# A lower bound for every wave function made of electron pairs in fixed orbitals: 10 electrons in 8 orbitals of silanol with its H3–O–Si–H4 dihedral at 60°

Silanol (H₄OSi, SMILES O[SiH3]), with its H3–O–Si–H4 dihedral at 60°. Bond lengths in Å: O–Si 1.63; Si–H4, Si–H6 1.46. We keep 10 electrons in 8 localized RHF/6-31G* orbitals, and freeze the other 16. Filled in the mean field: 1 = σ(O–Si), 2 = sp(O), 3 = σ(Si–H4), 4 = σ(Si–H6), 5 = p(O). Empty: 6 = σ*(O–Si), 7 = σ*(Si–H6), 8 = σ*(Si–H4). Only h_pp and the Coulomb and exchange integrals are kept, as no others matter below.

H = Σ h_pq E_pq + ½ Σ (pq|rs) (E_pq E_rs − δ_qr E_ps), where E_pq = a†_p↑ a_q↑ + a†_p↓ a_q↓. It is defined by these rounded integrals, in units of 10 millihartree, with h_pq = h_qp and (pq|rs) = (qp|rs) = (rs|pq). Any others are zero.
h11 = −535, h22 = −482, h33 = −311, h44 = −313, h55 = −468, h66 = −328, h77 = −264, h88 = −266
(11|11) = 85, (11|22) = 62, (11|33) = 27, (11|44) = 27, (11|55) = 67, (11|66) = 49, (11|77) = 31, (11|88) = 32, (22|22) = 83, (22|33) = 21, (22|44) = 22, (22|55) = 67, (22|66) = 39, (22|77) = 26, (22|88) = 26, (33|33) = 60, (33|44) = 27, (33|55) = 23, (33|66) = 31, (33|77) = 30, (33|88) = 49, (44|44) = 60, (44|55) = 23, (44|66) = 31, (44|77) = 50, (44|88) = 30, (55|55) = 73, (55|66) = 40, (55|77) = 26, (55|88) = 27, (66|66) = 39, (66|77) = 33, (66|88) = 33, (77|77) = 47, (77|88) = 31, (88|88) = 46
(12|12) = 5, (15|15) = 8, (16|16) = 9, (17|17) = 1, (18|18) = 1, (25|25) = 6, (26|26) = 2, (27|27) = 1, (28|28) = 1, (34|34) = 1, (36|36) = 2, (37|37) = 2, (38|38) = 11, (46|46) = 2, (47|47) = 11, (48|48) = 2, (56|56) = 2, (58|58) = 2, (67|67) = 3, (68|68) = 3, (78|78) = 2

Proved bounds are rounded outwards, the gaps between them come from the printed numbers, and a number after “at most” is rounded up. Means, estimates and other approximate numbers below are rounded one at a time, so a list of them can miss its exact total in the last digit, and one that shows as zero may just be small.

Let E be the lowest energy of 10 electrons among states in which each of these orbitals is either empty or doubly occupied (seniority zero). They include perfect pairing, the antisymmetrized geminal power and pair coupled cluster in these orbitals, so a lower bound on E limits the expectation value of H in any of those wave functions.

## Pairs as hard-core bosons

Let b_p = a_p↓ a_p↑ and N_p = b_p†b_p, which is 0 or 1. The b of different orbitals commute, and b_p b_p† = 1 − N_p. On these states
H = Σ_p (2 h_pp + (pp|pp)) N_p + Σ_{p<q} (4 (pp|qq) − 2 K_pq) N_p N_q + Σ_{p<q} K_pq (b_p†b_q + b_q†b_p),
with K_pq = (pq|pq). Count departures from the mean-field state Φ by x_i = 1 − N_i for its filled orbitals and x_a = N_a for its empty ones. Then the first two sums are
D = −2433 + 279 x1 + 215 x2 + 172 x3 + 172 x4 + 171 x5 + 109 x6 + 141 x7 + 136 x8 + 238 x1x2 + 108 x1x3 + 108 x1x4 + 252 x1x5 − 178 x1x6 − 122 x1x7 − 126 x1x8 + 84 x2x3 + 88 x2x4 + 256 x2x5 − 152 x2x6 − 102 x2x7 − 102 x2x8 + 106 x3x4 + 92 x3x5 − 120 x3x6 − 116 x3x7 − 174 x3x8 + 92 x4x5 − 120 x4x6 − 178 x4x7 − 116 x4x8 − 156 x5x6 − 104 x5x7 − 104 x5x8 + 126 x6x7 + 126 x6x8 + 120 x7x8

## A trial state

Moving a pair from i to a raises D by some Δ. If that were the only excitation, it would have the amplitude −t, with t = K/(Δ/2 + √(Δ²/4 + K²)), and would lower the energy by K t. These are the main ones. Of the 14 excitations with a nonzero K, we keep only the ten with the largest t.

| i → a | K | Δ | t | K t |
| --- | --- | --- | --- | --- |
| 1 → 6 | 9 | 210 | 0.043 | 0.39 |
| 2 → 6 | 2 | 172 | 0.012 | 0.02 |
| 3 → 6 | 2 | 161 | 0.012 | 0.02 |
| 3 → 7 | 2 | 197 | 0.010 | 0.02 |
| 3 → 8 | 11 | 134 | 0.082 | 0.90 |
| 4 → 6 | 2 | 161 | 0.012 | 0.02 |
| 4 → 7 | 11 | 135 | 0.081 | 0.89 |
| 4 → 8 | 2 | 192 | 0.010 | 0.02 |
| 5 → 6 | 2 | 124 | 0.016 | 0.03 |
| 5 → 8 | 2 | 203 | 0.010 | 0.02 |

Tuning the amplitudes numerically for the lowest energy gives
ψ = exp(−0.04 b6†b1 − 0.01 b6†b2 − 0.01 b6†b3 − 0.01 b7†b3 − 0.08 b8†b3 − 0.01 b6†b4 − 0.08 b7†b4 − 0.01 b8†b4 − 0.01 b6†b5 − 0.01 b8†b5) Φ.
Summing exactly over its 37 configurations gives ⟨x⟩ ≈ (0.002, 0.000, 0.007, 0.007, 0.000, 0.002, 0.006, 0.007). D has the mean −2430.83 and the hops −4.46, both rounded up, so E ≤ −2435.29.

## A nearly linear bound on D

The squares will need a positive multiple of each x, so first get rid of most of D's products. They are large, but they are nearly those of the square of the total charge. With y_i = −x_i and y_a = x_a, the sum Σ y is zero, so we may subtract (Σ λ_p y_p)(Σ y). That takes λ_p + λ_q from the coefficient of each y_p y_q, and λ_p from that of x_p, as x² = x. If every y_p y_q had the same coefficient, taking each λ to be half of it would remove them all. In general we tune the λ numerically for the best final bound, together with the bounds on the products that remain. That tuning allows the square of any combination of the b, or of the b†, and not only the simpler squares in the next section. Tuning the λ, with general squares and nothing rounded, reaches a lower bound of about −2435.44 (computed, not proved). With
λ = (59, 39, 53, 53, 41, 67, 63, 63),
D = −2433 + 220 x1 + 176 x2 + 119 x3 + 119 x4 + 130 x5 + 42 x6 + 78 x7 + 73 x8 + 140 x1x2 − 4 x1x3 − 4 x1x4 + 152 x1x5 − 52 x1x6 − 4 x1x8 − 8 x2x3 − 4 x2x4 + 176 x2x5 − 46 x2x6 − 2 x3x5 − 58 x3x8 − 2 x4x5 − 62 x4x7 − 48 x5x6 − 4 x6x7 − 4 x6x8 − 6 x7x8
Drop the positive products. Bound each negative one by its own x, using x_p (1 − x_q) ≥ 0:
−4 x1x3 ≥ −4 x1, −4 x1x4 ≥ −4 x1, −52 x1x6 ≥ −52 x1, −4 x1x8 ≥ −4 x1, −8 x2x3 ≥ −8 x2, −4 x2x4 ≥ −4 x2, −46 x2x6 ≥ −46 x2, −2 x3x5 ≥ −2 x5, −58 x3x8 ≥ −34 x3 − 24 x8, −2 x4x5 ≥ −2 x5, −62 x4x7 ≥ −22 x4 − 40 x7, −48 x5x6 ≥ −48 x5, −4 x6x7 ≥ −4 x6, −4 x6x8 ≥ −4 x6, −6 x7x8 ≥ −4 x7 − 2 x8
That leaves
D ≥ −2433 + 156 x1 + 118 x2 + 85 x3 + 97 x4 + 78 x5 + 34 x6 + 34 x7 + 47 x8

## Squares that vanish to first order

To first order in its amplitudes, a state like ψ is annihilated by B_i = b_i† + Σ_a t_ia b_a† and by B_a = b_a + Σ_i t_ia b_i. Subtract Σ z_p B_p†B_p from H. That removes the hop between i and a exactly if t_ia = K_ia/(z_i + z_a). The squares of the B also contain z_p x_p + r_p (1 − x_p), where r_p = Σ_q z_q t_pq², which we round up, and the r are what lowers the bound. A hop c between two filled or two empty orbitals becomes a square when |c| (x_p + x_q) is added, so that is taken from the x too. The z should be as large as all this allows. Subtracting μ Σ y trades the filled orbitals' coefficients against the empty ones'. The numerically tuned value μ = −18 leaves room for
z = (125, 88.9, 66.3, 78.3, 45.9, 46.7, 47.9, 60.8)
B1 = b1† + (9/171.7) b6† + (1/172.9) b7† + (1/185.8) b8†
B2 = b2† + (2/135.6) b6† + (1/136.8) b7† + (1/149.7) b8†
B3 = b3† + (2/113) b6† + (2/114.2) b7† + (11/127.1) b8†
B4 = b4† + (2/125) b6† + (11/126.2) b7† + (2/139.1) b8†
B5 = b5† + (2/92.6) b6† + (2/106.7) b8†
B6 = b6 + (9/171.7) b1 + (2/135.6) b2 + (2/113) b3 + (2/125) b4 + (2/92.6) b5
B7 = b7 + (1/172.9) b1 + (1/136.8) b2 + (2/114.2) b3 + (11/126.2) b4
B8 = b8 + (1/185.8) b1 + (1/149.7) b2 + (11/127.1) b3 + (2/139.1) b4 + (2/106.7) b5

The squares' cross terms also change the hops between two filled or two empty orbitals, to c = K_pq − Σ_s z_s t_ps t_qs. The table below adds up their unrounded sizes for each orbital, and rounds up. The c are about
4.96 for 1–2, −0.08 for 1–3, −0.07 for 1–4, 7.94 for 1–5, −0.05 for 2–3, −0.05 for 2–4, 5.98 for 2–5, 0.84 for 3–4, −0.12 for 3–5, −0.03 for 4–5, 2.82 for 6–7, 2.82 for 6–8, 1.79 for 7–8

| orbital | coefficient of x, with μ | z | r | sizes of its leftover hops | what is left |
| --- | --- | --- | --- | --- | --- |
| 1 | 138 | 125 | 0.132 | 13.05 | 0.082 |
| 2 | 100 | 88.9 | 0.016 | 11.04 | 0.076 |
| 3 | 67 | 66.3 | 0.485 | 1.09 | 0.095 |
| 4 | 79 | 78.3 | 0.389 | 0.99 | 0.099 |
| 5 | 60 | 45.9 | 0.044 | 14.07 | 0.074 |
| 6 | 52 | 46.7 | 0.426 | 5.65 | 0.076 |
| 7 | 52 | 47.9 | 0.625 | 4.62 | 0.105 |
| 8 | 65 | 60.8 | 0.537 | 4.62 | 0.117 |

No leftover is negative. Hence E ≥ −2433 − 0.132 − 0.016 − 0.485 − 0.389 − 0.044 − 0.426 − 0.625 − 0.537 = −2435.654.

The lower bound is at most 0.37 below the upper bound. Evaluating each nonnegative part in ψ shows where that slack lies.

| part | slack |
| --- | --- |
| the squares for the filled orbitals | 0.07 |
| the squares for the empty orbitals | 0.04 |
| the squares for the leftover hops | 0.14 |
| the products that were dropped or bounded | 0.10 |
| the leftover terms in x, and rounding | 0.01 |
| rounding of the total and of the rows above | 0.01 |

## Putting the other hops to work

A hop K between two filled or two empty orbitals was paid for by the plain square of b_p + b_q or its adjoint, which doesn't vanish on ψ. Use the square of B_p + B_q instead. It pays for part of the main hops as well, and should win back up to about K Σ_s (t_ps + t_qs)².

| hop | K | estimated gain |
| --- | --- | --- |
| 1–2 | 5 | 0.02 |
| 1–5 | 8 | 0.05 |
| 2–5 | 6 | 0.01 |
| 3–4 | 1 | 0.02 |
| 6–7 | 3 | 0.05 |
| 6–8 | 3 | 0.05 |
| 7–8 | 2 | 0.04 |

Do this for 1–2, 1–5, 2–5, 3–4, 6–7, 6–8 and 7–8. So subtract Σ Z_pq B_p†B_q, where the matrix Z has z on its diagonal and these K off it, and is positive definite. The amplitudes must now solve Σ_j Z_ij t_ja + Σ_b t_ib Z_ba = K_ia, and r_p = Σ t_pq Z_qs t_sp. With μ = −22, take
z = (133.8, 95.8, 63, 75, 55.8, 56, 56.2, 69.1)
B1 = b1† + 0.0464 b6† + 0.0044 b7† + 0.0035 b8†
B2 = b2† + 0.0109 b6† + 0.0062 b7† + 0.0051 b8†
B3 = b3† + 0.0143 b6† + 0.0143 b7† + 0.0826 b8†
B4 = b4† + 0.013 b6† + 0.0833 b7† + 0.0119 b8†
B5 = b5† + 0.0136 b6† − 0.0013 b7† + 0.0152 b8†
B6 = b6 + 0.0464 b1 + 0.0109 b2 + 0.0143 b3 + 0.013 b4 + 0.0136 b5
B7 = b7 + 0.0044 b1 + 0.0062 b2 + 0.0143 b3 + 0.0833 b4 − 0.0013 b5
B8 = b8 + 0.0035 b1 + 0.0051 b2 + 0.0826 b3 + 0.0119 b4 + 0.0152 b5

The squares' cross terms also change the hops between two filled or two empty orbitals, to c = K_pq − Z_pq − Σ t_ps Z_su t_uq. The table below adds up their unrounded sizes for each orbital, and rounds up. The c are about
−0.03 for 1–2, −0.08 for 1–3, −0.07 for 1–4, −0.04 for 1–5, −0.05 for 2–3, −0.05 for 2–4, −0.01 for 2–5, −0.17 for 3–4, −0.10 for 3–5, −0.02 for 4–5, −0.13 for 6–7, −0.13 for 6–8, −0.16 for 7–8

| orbital | coefficient of x, with μ | z | r | sizes of its leftover hops | what is left |
| --- | --- | --- | --- | --- | --- |
| 1 | 134 | 133.8 | 0.125 | 0.23 | 0.095 |
| 2 | 96 | 95.8 | 0.012 | 0.15 | 0.062 |
| 3 | 63 | 63 | 0.508 | 0.4 | 0.108 |
| 4 | 75 | 75 | 0.421 | 0.31 | 0.111 |
| 5 | 56 | 55.8 | 0.028 | 0.18 | 0.048 |
| 6 | 56 | 56 | 0.353 | 0.27 | 0.083 |
| 7 | 56 | 56.2 | 0.543 | 0.3 | 0.043 |
| 8 | 69 | 69.1 | 0.462 | 0.3 | 0.062 |

No leftover is negative. Rounding the amplitudes leaves hops between filled and empty orbitals whose sizes add up to at most 0.057. Hence E ≥ −2433 − 0.125 − 0.012 − 0.508 − 0.421 − 0.028 − 0.353 − 0.543 − 0.462 − 0.057 = −2435.509.

The lower bound is at most 0.22 below the upper bound. Evaluating each nonnegative part in ψ shows where that slack lies.

| part | slack |
| --- | --- |
| the squares for the filled orbitals | 0.03 |
| the squares for the empty orbitals | 0.02 |
| the squares for the leftover hops | 0.01 |
| the products that were dropped or bounded | 0.10 |
| the leftover terms in x, and rounding | 0.06 |

## Testing a natural-orbital functional

Piris's functional PNOF7 prescribes the means of x_p x_q and b_p†b_q directly, without a wave function. Pair the orbitals as 3–8 and 4–7, and let φ_p = √(⟨x_p⟩(1 − ⟨x_p⟩)). The two orbitals of a pair are excited together, with ⟨b_i†b_a⟩ = −φ_i. Orbitals of different pairs are excited independently, and yet have ⟨b_p†b_q⟩ = −φ_p φ_q. With ⟨x⟩ = 0.007 and 0.007 for the pairs, which is near its minimum, and 0 for any other orbital, its energy is about −2434.88. That is above the proved bound, so this test doesn't rule these means out. We paired only orbitals whose t in the first table is over 0.05, and more pairs could lower that energy.

## Result

So, rounding outwards, −2435.51 ≤ E ≤ −2435.29 is proved for this Hamiltonian. The window is 0.22 wide (about 2.2 millihartree), against the 2.29 by which the upper bound lies below the mean-field determinant. Diagonalizing in floating point gives E ≈ −2435.31, which isn't part of the proof.

# The same method for 10 electrons in 8 orbitals of silanol with its H3–O–Si–H4 dihedral at 120°

Silanol (H₄OSi, SMILES O[SiH3]), turned about its O–Si bond so that the dihedral H3–O–Si–H4 is 120° (from 60°). Bond lengths in Å: O–Si 1.62; Si–H4, Si–H6 1.46. We keep 10 electrons in 8 localized RHF/6-31G* orbitals, and freeze the other 16. Filled in the mean field: 1 = σ(O–Si), 2 = sp(O), 3 = σ(Si–H4), 4 = σ(Si–H6), 5 = p(O). Empty: 6 = σ*(O–Si), 7 = σ*(Si–H6), 8 = σ*(Si–H4). Only h_pp and the Coulomb and exchange integrals are kept, as no others matter below.

H = Σ h_pq E_pq + ½ Σ (pq|rs) (E_pq E_rs − δ_qr E_ps), where E_pq = a†_p↑ a_q↑ + a†_p↓ a_q↓. It is defined by these rounded integrals, in units of 10 millihartree, with h_pq = h_qp and (pq|rs) = (qp|rs) = (rs|pq). Any others are zero.
h11 = −536, h22 = −482, h33 = −313, h44 = −313, h55 = −468, h66 = −328, h77 = −265, h88 = −265
(11|11) = 85, (11|22) = 62, (11|33) = 27, (11|44) = 27, (11|55) = 67, (11|66) = 49, (11|77) = 32, (11|88) = 32, (22|22) = 83, (22|33) = 22, (22|44) = 22, (22|55) = 67, (22|66) = 39, (22|77) = 26, (22|88) = 26, (33|33) = 60, (33|44) = 27, (33|55) = 23, (33|66) = 31, (33|77) = 30, (33|88) = 50, (44|44) = 60, (44|55) = 23, (44|66) = 31, (44|77) = 50, (44|88) = 30, (55|55) = 72, (55|66) = 40, (55|77) = 27, (55|88) = 27, (66|66) = 39, (66|77) = 33, (66|88) = 33, (77|77) = 46, (77|88) = 31, (88|88) = 46
(12|12) = 5, (15|15) = 8, (16|16) = 9, (17|17) = 1, (18|18) = 1, (25|25) = 6, (26|26) = 2, (27|27) = 1, (28|28) = 1, (34|34) = 1, (36|36) = 2, (37|37) = 2, (38|38) = 11, (46|46) = 2, (47|47) = 11, (48|48) = 2, (56|56) = 2, (57|57) = 2, (58|58) = 2, (67|67) = 3, (68|68) = 3, (78|78) = 2

Let E be the lowest energy of 10 electrons among states in which each of these orbitals is either empty or doubly occupied (seniority zero).

## Pairs as hard-core bosons

On these states
H = Σ_p (2 h_pp + (pp|pp)) N_p + Σ_{p<q} (4 (pp|qq) − 2 K_pq) N_p N_q + Σ_{p<q} K_pq (b_p†b_q + b_q†b_p),
with K_pq = (pq|pq). Count departures from the mean-field state Φ by x_i = 1 − N_i for its filled orbitals and x_a = N_a for its empty ones. Then the first two sums are
D = −2436 + 281 x1 + 211 x2 + 172 x3 + 172 x4 + 172 x5 + 109 x6 + 142 x7 + 142 x8 + 238 x1x2 + 108 x1x3 + 108 x1x4 + 252 x1x5 − 178 x1x6 − 126 x1x7 − 126 x1x8 + 88 x2x3 + 88 x2x4 + 256 x2x5 − 152 x2x6 − 102 x2x7 − 102 x2x8 + 106 x3x4 + 92 x3x5 − 120 x3x6 − 116 x3x7 − 178 x3x8 + 92 x4x5 − 120 x4x6 − 178 x4x7 − 116 x4x8 − 156 x5x6 − 104 x5x7 − 104 x5x8 + 126 x6x7 + 126 x6x8 + 120 x7x8

## A trial state

Of the 15 excitations with a nonzero K, we keep only the ten with the largest t.

| i → a | K | Δ | t | K t |
| --- | --- | --- | --- | --- |
| 1 → 6 | 9 | 212 | 0.042 | 0.38 |
| 2 → 6 | 2 | 168 | 0.012 | 0.02 |
| 3 → 6 | 2 | 161 | 0.012 | 0.02 |
| 3 → 7 | 2 | 198 | 0.010 | 0.02 |
| 3 → 8 | 11 | 136 | 0.080 | 0.88 |
| 4 → 6 | 2 | 161 | 0.012 | 0.02 |
| 4 → 7 | 11 | 136 | 0.080 | 0.88 |
| 4 → 8 | 2 | 198 | 0.010 | 0.02 |
| 5 → 6 | 2 | 125 | 0.016 | 0.03 |
| 5 → 7 | 2 | 210 | 0.010 | 0.02 |

Tuning the amplitudes numerically for the lowest energy gives
ψ = exp(−0.04 b6†b1 − 0.01 b6†b2 − 0.01 b6†b3 − 0.01 b7†b3 − 0.08 b8†b3 − 0.01 b6†b4 − 0.08 b7†b4 − 0.01 b8†b4 − 0.01 b6†b5 − 0.01 b7†b5) Φ.
Summing exactly over its 37 configurations gives ⟨x⟩ ≈ (0.002, 0.000, 0.007, 0.007, 0.000, 0.002, 0.007, 0.006). D has the mean −2433.81 and the hops −4.46, both rounded up, so E ≤ −2438.27.

## A nearly linear bound on D

With y_i = −x_i and y_a = x_a, the sum Σ y is zero, so we may subtract (Σ λ_p y_p)(Σ y). Tuning the λ, with general squares and nothing rounded, reaches a lower bound of about −2438.45 (computed, not proved). With
λ = (63, 39, 53, 53, 41, 67, 63, 63),
D = −2436 + 218 x1 + 172 x2 + 119 x3 + 119 x4 + 131 x5 + 42 x6 + 79 x7 + 79 x8 + 136 x1x2 − 8 x1x3 − 8 x1x4 + 148 x1x5 − 48 x1x6 − 4 x2x3 − 4 x2x4 + 176 x2x5 − 46 x2x6 − 2 x3x5 − 62 x3x8 − 2 x4x5 − 62 x4x7 − 48 x5x6 − 4 x6x7 − 4 x6x8 − 6 x7x8
Drop the positive products. Bound each negative one by its own x, using x_p (1 − x_q) ≥ 0:
−8 x1x3 ≥ −8 x1, −8 x1x4 ≥ −8 x1, −48 x1x6 ≥ −48 x1, −4 x2x3 ≥ −4 x2, −4 x2x4 ≥ −4 x2, −46 x2x6 ≥ −46 x2, −2 x3x5 ≥ −2 x5, −62 x3x8 ≥ −41 x3 − 21 x8, −2 x4x5 ≥ −2 x5, −62 x4x7 ≥ −41 x4 − 21 x7, −48 x5x6 ≥ −48 x5, −4 x6x7 ≥ −4 x6, −4 x6x8 ≥ −4 x6, −6 x7x8 ≥ −3 x7 − 3 x8
That leaves
D ≥ −2436 + 154 x1 + 118 x2 + 78 x3 + 78 x4 + 79 x5 + 34 x6 + 55 x7 + 55 x8

## Squares that vanish to first order

Subtract Σ z_p B_p†B_p from H. That removes the hop between i and a exactly if t_ia = K_ia/(z_i + z_a). The numerically tuned value μ = −18 leaves room for
z = (123, 88.9, 59.4, 59.4, 46.8, 46.7, 68.7, 68.7)
B1 = b1† + (9/169.7) b6† + (1/191.7) b7† + (1/191.7) b8†
B2 = b2† + (2/135.6) b6† + (1/157.6) b7† + (1/157.6) b8†
B3 = b3† + (2/106.1) b6† + (2/128.1) b7† + (11/128.1) b8†
B4 = b4† + (2/106.1) b6† + (11/128.1) b7† + (2/128.1) b8†
B5 = b5† + (2/93.5) b6† + (2/115.5) b7† + (2/115.5) b8†
B6 = b6 + (9/169.7) b1 + (2/135.6) b2 + (2/106.1) b3 + (2/106.1) b4 + (2/93.5) b5
B7 = b7 + (1/191.7) b1 + (1/157.6) b2 + (2/128.1) b3 + (11/128.1) b4 + (2/115.5) b5
B8 = b8 + (1/191.7) b1 + (1/157.6) b2 + (11/128.1) b3 + (2/128.1) b4 + (2/115.5) b5

The squares' cross terms also change the hops between two filled or two empty orbitals, to c = K_pq − Σ_s z_s t_ps t_qs. The table below adds up their unrounded sizes for each orbital, and rounds up. The c are about
4.96 for 1–2, −0.08 for 1–3, −0.08 for 1–4, 7.93 for 1–5, −0.06 for 2–3, −0.06 for 2–4, 5.97 for 2–5, 0.80 for 3–4, −0.14 for 3–5, −0.14 for 4–5, 2.83 for 6–7, 2.83 for 6–8, 1.82 for 7–8

| orbital | coefficient of x, with μ | z | r | sizes of its leftover hops | what is left |
| --- | --- | --- | --- | --- | --- |
| 1 | 136 | 123 | 0.136 | 13.06 | 0.076 |
| 2 | 100 | 88.9 | 0.016 | 11.05 | 0.066 |
| 3 | 60 | 59.4 | 0.54 | 1.08 | 0.06 |
| 4 | 60 | 59.4 | 0.54 | 1.08 | 0.06 |
| 5 | 61 | 46.8 | 0.063 | 14.19 | 0.073 |
| 6 | 52 | 46.7 | 0.429 | 5.66 | 0.069 |
| 7 | 73 | 68.7 | 0.474 | 4.65 | 0.124 |
| 8 | 73 | 68.7 | 0.474 | 4.65 | 0.124 |

No leftover is negative. Hence E ≥ −2436 − 0.136 − 0.016 − 0.54 − 0.54 − 0.063 − 0.429 − 0.474 − 0.474 = −2438.672.

The lower bound is at most 0.41 below the upper bound.

| part | slack |
| --- | --- |
| the squares for the filled orbitals | 0.08 |
| the squares for the empty orbitals | 0.07 |
| the squares for the leftover hops | 0.14 |
| the products that were dropped or bounded | 0.11 |
| the leftover terms in x, and rounding | 0.01 |

## Putting the other hops to work

A hop K between two filled or two empty orbitals was paid for by the plain square of b_p + b_q or its adjoint, which doesn't vanish on ψ. Use the square of B_p + B_q instead.

| hop | K | estimated gain |
| --- | --- | --- |
| 1–2 | 5 | 0.02 |
| 1–5 | 8 | 0.05 |
| 2–5 | 6 | 0.01 |
| 3–4 | 1 | 0.02 |
| 6–7 | 3 | 0.05 |
| 6–8 | 3 | 0.05 |
| 7–8 | 2 | 0.04 |

Do this for 1–2, 1–5, 2–5, 3–4, 6–7, 6–8 and 7–8. So subtract Σ Z_pq B_p†B_q, where the matrix Z has z on its diagonal and these K off it, and is positive definite. The amplitudes must now solve Σ_j Z_ij t_ja + Σ_b t_ib Z_ba = K_ia, and r_p = Σ t_pq Z_qs t_sp. With μ = −22, take
z = (131.8, 95.8, 56, 56, 56.6, 56, 77, 77)
B1 = b1† + 0.047 b6† + 0.0034 b7† + 0.0034 b8†
B2 = b2† + 0.0109 b6† + 0.005 b7† + 0.005 b8†
B3 = b3† + 0.0152 b6† + 0.0128 b7† + 0.0821 b8†
B4 = b4† + 0.0152 b6† + 0.0821 b7† + 0.0128 b8†
B5 = b5† + 0.0131 b6† + 0.014 b7† + 0.014 b8†
B6 = b6 + 0.047 b1 + 0.0109 b2 + 0.0152 b3 + 0.0152 b4 + 0.0131 b5
B7 = b7 + 0.0034 b1 + 0.005 b2 + 0.0128 b3 + 0.0821 b4 + 0.014 b5
B8 = b8 + 0.0034 b1 + 0.005 b2 + 0.0821 b3 + 0.0128 b4 + 0.014 b5

The squares' cross terms also change the hops between two filled or two empty orbitals, to c = K_pq − Z_pq − Σ t_ps Z_su t_uq. The table below adds up their unrounded sizes for each orbital, and rounds up. The c are about
−0.03 for 1–2, −0.08 for 1–3, −0.08 for 1–4, −0.05 for 1–5, −0.05 for 2–3, −0.05 for 2–4, −0.02 for 2–5, −0.20 for 3–4, −0.12 for 3–5, −0.12 for 4–5, −0.13 for 6–7, −0.13 for 6–8, −0.14 for 7–8

| orbital | coefficient of x, with μ | z | r | sizes of its leftover hops | what is left |
| --- | --- | --- | --- | --- | --- |
| 1 | 132 | 131.8 | 0.128 | 0.24 | 0.088 |
| 2 | 96 | 95.8 | 0.012 | 0.16 | 0.052 |
| 3 | 56 | 56 | 0.558 | 0.45 | 0.108 |
| 4 | 56 | 56 | 0.558 | 0.45 | 0.108 |
| 5 | 57 | 56.6 | 0.043 | 0.31 | 0.133 |
| 6 | 56 | 56 | 0.356 | 0.26 | 0.096 |
| 7 | 77 | 77 | 0.406 | 0.27 | 0.136 |
| 8 | 77 | 77 | 0.406 | 0.27 | 0.136 |

No leftover is negative. Rounding the amplitudes leaves hops between filled and empty orbitals whose sizes add up to at most 0.068. Hence E ≥ −2436 − 0.128 − 0.012 − 0.558 − 0.558 − 0.043 − 0.356 − 0.406 − 0.406 − 0.068 = −2438.535.

The lower bound is at most 0.27 below the upper bound.

| part | slack |
| --- | --- |
| the squares for the filled orbitals | 0.03 |
| the squares for the empty orbitals | 0.03 |
| the squares for the leftover hops | 0.01 |
| the products that were dropped or bounded | 0.11 |
| the leftover terms in x, and rounding | 0.08 |
| rounding of the total and of the rows above | 0.01 |

## Testing a natural-orbital functional

Piris's functional PNOF7 prescribes the means of x_p x_q and b_p†b_q directly, without a wave function. Pair the orbitals as 3–8 and 4–7, and let φ_p = √(⟨x_p⟩(1 − ⟨x_p⟩)). With ⟨x⟩ = 0.007 and 0.007 for the pairs, which is near its minimum, and 0 for any other orbital, its energy is about −2437.86. That is above the proved bound, so this test doesn't rule these means out. We paired only orbitals whose t in the first table is over 0.05, and more pairs could lower that energy.

## Result

So, rounding outwards, −2438.54 ≤ E ≤ −2438.27 is proved for this Hamiltonian. The window is 0.27 wide (about 2.7 millihartree), against the 2.27 by which the upper bound lies below the mean-field determinant. Diagonalizing in floating point gives E ≈ −2438.30, which isn't part of the proof.

# The same method for 10 electrons in 8 orbitals of silanol with its H3–O–Si–H4 dihedral at 150°

Silanol (H₄OSi, SMILES O[SiH3]), turned about its O–Si bond so that the dihedral H3–O–Si–H4 is 150° (from 60°). Bond lengths in Å: O–Si 1.63; Si–H4, Si–H6 1.46. We keep 10 electrons in 8 localized RHF/6-31G* orbitals, and freeze the other 16. Filled in the mean field: 1 = σ(O–Si), 2 = sp(O), 3 = σ(Si–H4), 4 = σ(Si–H6), 5 = p(O). Empty: 6 = σ*(O–Si), 7 = σ*(Si–H6), 8 = σ*(Si–H4). Only h_pp and the Coulomb and exchange integrals are kept, as no others matter below.

H = Σ h_pq E_pq + ½ Σ (pq|rs) (E_pq E_rs − δ_qr E_ps), where E_pq = a†_p↑ a_q↑ + a†_p↓ a_q↓. It is defined by these rounded integrals, in units of 10 millihartree, with h_pq = h_qp and (pq|rs) = (qp|rs) = (rs|pq). Any others are zero.
h11 = −536, h22 = −482, h33 = −313, h44 = −312, h55 = −468, h66 = −328, h77 = −266, h88 = −264
(11|11) = 85, (11|22) = 62, (11|33) = 27, (11|44) = 27, (11|55) = 67, (11|66) = 49, (11|77) = 32, (11|88) = 31, (22|22) = 83, (22|33) = 22, (22|44) = 21, (22|55) = 67, (22|66) = 39, (22|77) = 26, (22|88) = 26, (33|33) = 60, (33|44) = 27, (33|55) = 23, (33|66) = 31, (33|77) = 30, (33|88) = 50, (44|44) = 60, (44|55) = 23, (44|66) = 31, (44|77) = 49, (44|88) = 30, (55|55) = 72, (55|66) = 40, (55|77) = 28, (55|88) = 26, (66|66) = 39, (66|77) = 33, (66|88) = 33, (77|77) = 46, (77|88) = 31, (88|88) = 47
(12|12) = 5, (15|15) = 8, (16|16) = 9, (17|17) = 1, (18|18) = 1, (25|25) = 6, (26|26) = 2, (27|27) = 1, (28|28) = 1, (34|34) = 1, (36|36) = 2, (37|37) = 2, (38|38) = 11, (46|46) = 2, (47|47) = 11, (48|48) = 2, (56|56) = 2, (57|57) = 2, (58|58) = 1, (67|67) = 3, (68|68) = 3, (78|78) = 2

Let E be the lowest energy of 10 electrons among states in which each of these orbitals is either empty or doubly occupied (seniority zero).

## Pairs as hard-core bosons

On these states
H = Σ_p (2 h_pp + (pp|pp)) N_p + Σ_{p<q} (4 (pp|qq) − 2 K_pq) N_p N_q + Σ_{p<q} K_pq (b_p†b_q + b_q†b_p),
with K_pq = (pq|pq). Count departures from the mean-field state Φ by x_i = 1 − N_i for its filled orbitals and x_a = N_a for its empty ones. Then the first two sums are
D = −2438 + 281 x1 + 215 x2 + 172 x3 + 174 x4 + 172 x5 + 109 x6 + 140 x7 + 139 x8 + 238 x1x2 + 108 x1x3 + 108 x1x4 + 252 x1x5 − 178 x1x6 − 126 x1x7 − 122 x1x8 + 88 x2x3 + 84 x2x4 + 256 x2x5 − 152 x2x6 − 102 x2x7 − 102 x2x8 + 106 x3x4 + 92 x3x5 − 120 x3x6 − 116 x3x7 − 178 x3x8 + 92 x4x5 − 120 x4x6 − 174 x4x7 − 116 x4x8 − 156 x5x6 − 108 x5x7 − 102 x5x8 + 126 x6x7 + 126 x6x8 + 120 x7x8

## A trial state

Of the 15 excitations with a nonzero K, we keep only the ten with the largest t.

| i → a | K | Δ | t | K t |
| --- | --- | --- | --- | --- |
| 1 → 6 | 9 | 212 | 0.042 | 0.38 |
| 2 → 6 | 2 | 172 | 0.012 | 0.02 |
| 3 → 6 | 2 | 161 | 0.012 | 0.02 |
| 3 → 7 | 2 | 196 | 0.010 | 0.02 |
| 3 → 8 | 11 | 133 | 0.082 | 0.90 |
| 4 → 6 | 2 | 163 | 0.012 | 0.02 |
| 4 → 7 | 11 | 140 | 0.078 | 0.86 |
| 4 → 8 | 2 | 197 | 0.010 | 0.02 |
| 5 → 6 | 2 | 125 | 0.016 | 0.03 |
| 5 → 7 | 2 | 204 | 0.010 | 0.02 |

Tuning the amplitudes numerically for the lowest energy gives
ψ = exp(−0.04 b6†b1 − 0.01 b6†b2 − 0.01 b6†b3 − 0.01 b7†b3 − 0.08 b8†b3 − 0.01 b6†b4 − 0.08 b7†b4 − 0.01 b8†b4 − 0.01 b6†b5 − 0.01 b7†b5) Φ.
Summing exactly over its 37 configurations gives ⟨x⟩ ≈ (0.002, 0.000, 0.007, 0.007, 0.000, 0.002, 0.007, 0.006). D has the mean −2435.80 and the hops −4.46, both rounded up, so E ≤ −2440.26.

## A nearly linear bound on D

With y_i = −x_i and y_a = x_a, the sum Σ y is zero, so we may subtract (Σ λ_p y_p)(Σ y). Tuning the λ, with general squares and nothing rounded, reaches a lower bound of about −2440.41 (computed, not proved). With
λ = (63, 39, 53, 53, 43, 67, 63, 59),
D = −2438 + 218 x1 + 176 x2 + 119 x3 + 121 x4 + 129 x5 + 42 x6 + 77 x7 + 80 x8 + 136 x1x2 − 8 x1x3 − 8 x1x4 + 146 x1x5 − 48 x1x6 − 4 x2x3 − 8 x2x4 + 174 x2x5 − 46 x2x6 − 4 x2x8 − 4 x3x5 − 66 x3x8 − 4 x4x5 − 58 x4x7 − 4 x4x8 − 46 x5x6 − 2 x5x7 − 4 x6x7 − 2 x7x8
Drop the positive products. Bound each negative one by its own x, using x_p (1 − x_q) ≥ 0:
−8 x1x3 ≥ −8 x1, −8 x1x4 ≥ −8 x1, −48 x1x6 ≥ −48 x1, −4 x2x3 ≥ −4 x2, −8 x2x4 ≥ −8 x2, −46 x2x6 ≥ −46 x2, −4 x2x8 ≥ −4 x2, −4 x3x5 ≥ −4 x5, −66 x3x8 ≥ −26 x3 − 40 x8, −4 x4x5 ≥ −4 x5, −58 x4x7 ≥ −35 x4 − 23 x7, −4 x4x8 ≥ −4 x4, −46 x5x6 ≥ −46 x5, −2 x5x7 ≥ −2 x5, −4 x6x7 ≥ −4 x6, −2 x7x8 ≥ −2 x7
That leaves
D ≥ −2438 + 154 x1 + 114 x2 + 93 x3 + 82 x4 + 73 x5 + 38 x6 + 52 x7 + 40 x8

## Squares that vanish to first order

Subtract Σ z_p B_p†B_p from H. That removes the hop between i and a exactly if t_ia = K_ia/(z_i + z_a). The numerically tuned value μ = −13 leaves room for
z = (128, 89.9, 79.3, 68.3, 45.8, 45.7, 60.8, 48.9)
B1 = b1† + (9/173.7) b6† + (1/188.8) b7† + (1/176.9) b8†
B2 = b2† + (2/135.6) b6† + (1/150.7) b7† + (1/138.8) b8†
B3 = b3† + (2/125) b6† + (2/140.1) b7† + (11/128.2) b8†
B4 = b4† + (2/114) b6† + (11/129.1) b7† + (2/117.2) b8†
B5 = b5† + (2/91.5) b6† + (2/106.6) b7† + (1/94.7) b8†
B6 = b6 + (9/173.7) b1 + (2/135.6) b2 + (2/125) b3 + (2/114) b4 + (2/91.5) b5
B7 = b7 + (1/188.8) b1 + (1/150.7) b2 + (2/140.1) b3 + (11/129.1) b4 + (2/106.6) b5
B8 = b8 + (1/176.9) b1 + (1/138.8) b2 + (11/128.2) b3 + (2/117.2) b4 + (1/94.7) b5

The squares' cross terms also change the hops between two filled or two empty orbitals, to c = K_pq − Σ_s z_s t_ps t_qs. The table below adds up their unrounded sizes for each orbital, and rounds up. The c are about
4.96 for 1–2, −0.07 for 1–3, −0.07 for 1–4, 7.94 for 1–5, −0.05 for 2–3, −0.05 for 2–4, 5.97 for 2–5, 0.84 for 3–4, −0.08 for 3–5, −0.12 for 4–5, 2.82 for 6–7, 2.81 for 6–8, 1.79 for 7–8

| orbital | coefficient of x, with μ | z | r | sizes of its leftover hops | what is left |
| --- | --- | --- | --- | --- | --- |
| 1 | 141 | 128 | 0.126 | 13.05 | 0.076 |
| 2 | 101 | 89.9 | 0.016 | 11.04 | 0.076 |
| 3 | 80 | 79.3 | 0.385 | 1.04 | 0.045 |
| 4 | 69 | 68.3 | 0.47 | 1.1 | 0.07 |
| 5 | 60 | 45.8 | 0.049 | 14.12 | 0.129 |
| 6 | 51 | 45.7 | 0.427 | 5.64 | 0.087 |
| 7 | 65 | 60.8 | 0.536 | 4.61 | 0.126 |
| 8 | 53 | 48.9 | 0.618 | 4.6 | 0.118 |

No leftover is negative. Hence E ≥ −2438 − 0.126 − 0.016 − 0.385 − 0.47 − 0.049 − 0.427 − 0.536 − 0.618 = −2440.627.

The lower bound is at most 0.37 below the upper bound.

| part | slack |
| --- | --- |
| the squares for the filled orbitals | 0.07 |
| the squares for the empty orbitals | 0.04 |
| the squares for the leftover hops | 0.14 |
| the products that were dropped or bounded | 0.10 |
| the leftover terms in x, and rounding | 0.01 |
| rounding of the total and of the rows above | 0.01 |

## Putting the other hops to work

A hop K between two filled or two empty orbitals was paid for by the plain square of b_p + b_q or its adjoint, which doesn't vanish on ψ. Use the square of B_p + B_q instead.

| hop | K | estimated gain |
| --- | --- | --- |
| 1–2 | 5 | 0.02 |
| 1–5 | 8 | 0.05 |
| 2–5 | 6 | 0.01 |
| 3–4 | 1 | 0.02 |
| 6–7 | 3 | 0.05 |
| 6–8 | 3 | 0.05 |
| 7–8 | 2 | 0.04 |

Do this for 1–2, 1–5, 2–5, 3–4, 6–7, 6–8 and 7–8. So subtract Σ Z_pq B_p†B_q, where the matrix Z has z on its diagonal and these K off it, and is positive definite. The amplitudes must now solve Σ_j Z_ij t_ja + Σ_b t_ib Z_ba = K_ia, and r_p = Σ t_pq Z_qs t_sp. With μ = −17, take
z = (136.8, 96.8, 76, 65, 55.7, 55, 69.1, 57.1)
B1 = b1† + 0.046 b6† + 0.0034 b7† + 0.0039 b8†
B2 = b2† + 0.0109 b6† + 0.0051 b7† + 0.0058 b8†
B3 = b3† + 0.013 b6† + 0.0118 b7† + 0.0821 b8†
B4 = b4† + 0.0142 b6† + 0.0814 b7† + 0.014 b8†
B5 = b5† + 0.0135 b6† + 0.0151 b7† + 0.0076 b8†
B6 = b6 + 0.046 b1 + 0.0109 b2 + 0.013 b3 + 0.0142 b4 + 0.0135 b5
B7 = b7 + 0.0034 b1 + 0.0051 b2 + 0.0118 b3 + 0.0814 b4 + 0.0151 b5
B8 = b8 + 0.0039 b1 + 0.0058 b2 + 0.0821 b3 + 0.014 b4 + 0.0076 b5

The squares' cross terms also change the hops between two filled or two empty orbitals, to c = K_pq − Z_pq − Σ t_ps Z_su t_uq. The table below adds up their unrounded sizes for each orbital, and rounds up. The c are about
−0.03 for 1–2, −0.07 for 1–3, −0.07 for 1–4, −0.04 for 1–5, −0.04 for 2–3, −0.05 for 2–4, −0.02 for 2–5, −0.16 for 3–4, −0.06 for 3–5, −0.11 for 4–5, −0.13 for 6–7, −0.14 for 6–8, −0.17 for 7–8

| orbital | coefficient of x, with μ | z | r | sizes of its leftover hops | what is left |
| --- | --- | --- | --- | --- | --- |
| 1 | 137 | 136.8 | 0.121 | 0.22 | 0.101 |
| 2 | 97 | 96.8 | 0.012 | 0.14 | 0.072 |
| 3 | 76 | 76 | 0.415 | 0.34 | 0.075 |
| 4 | 65 | 65 | 0.493 | 0.4 | 0.093 |
| 5 | 56 | 55.7 | 0.032 | 0.24 | 0.092 |
| 6 | 55 | 55 | 0.355 | 0.28 | 0.075 |
| 7 | 69 | 69.1 | 0.462 | 0.31 | 0.052 |
| 8 | 57 | 57.1 | 0.538 | 0.31 | 0.128 |

No leftover is negative. Rounding the amplitudes leaves hops between filled and empty orbitals whose sizes add up to at most 0.058. Hence E ≥ −2438 − 0.121 − 0.012 − 0.415 − 0.493 − 0.032 − 0.355 − 0.462 − 0.538 − 0.058 = −2440.486.

The lower bound is at most 0.23 below the upper bound.

| part | slack |
| --- | --- |
| the squares for the filled orbitals | 0.03 |
| the squares for the empty orbitals | 0.02 |
| the squares for the leftover hops | 0.01 |
| the products that were dropped or bounded | 0.10 |
| the leftover terms in x, and rounding | 0.07 |

## Testing a natural-orbital functional

Piris's functional PNOF7 prescribes the means of x_p x_q and b_p†b_q directly, without a wave function. Pair the orbitals as 3–8 and 4–7, and let φ_p = √(⟨x_p⟩(1 − ⟨x_p⟩)). With ⟨x⟩ = 0.007 and 0.007 for the pairs, which is near its minimum, and 0 for any other orbital, its energy is about −2439.86. That is above the proved bound, so this test doesn't rule these means out. We paired only orbitals whose t in the first table is over 0.05, and more pairs could lower that energy.

## Result

So, rounding outwards, −2440.49 ≤ E ≤ −2440.26 is proved for this Hamiltonian. The window is 0.23 wide (about 2.3 millihartree), against the 2.26 by which the upper bound lies below the mean-field determinant. Diagonalizing in floating point gives E ≈ −2440.29, which isn't part of the proof.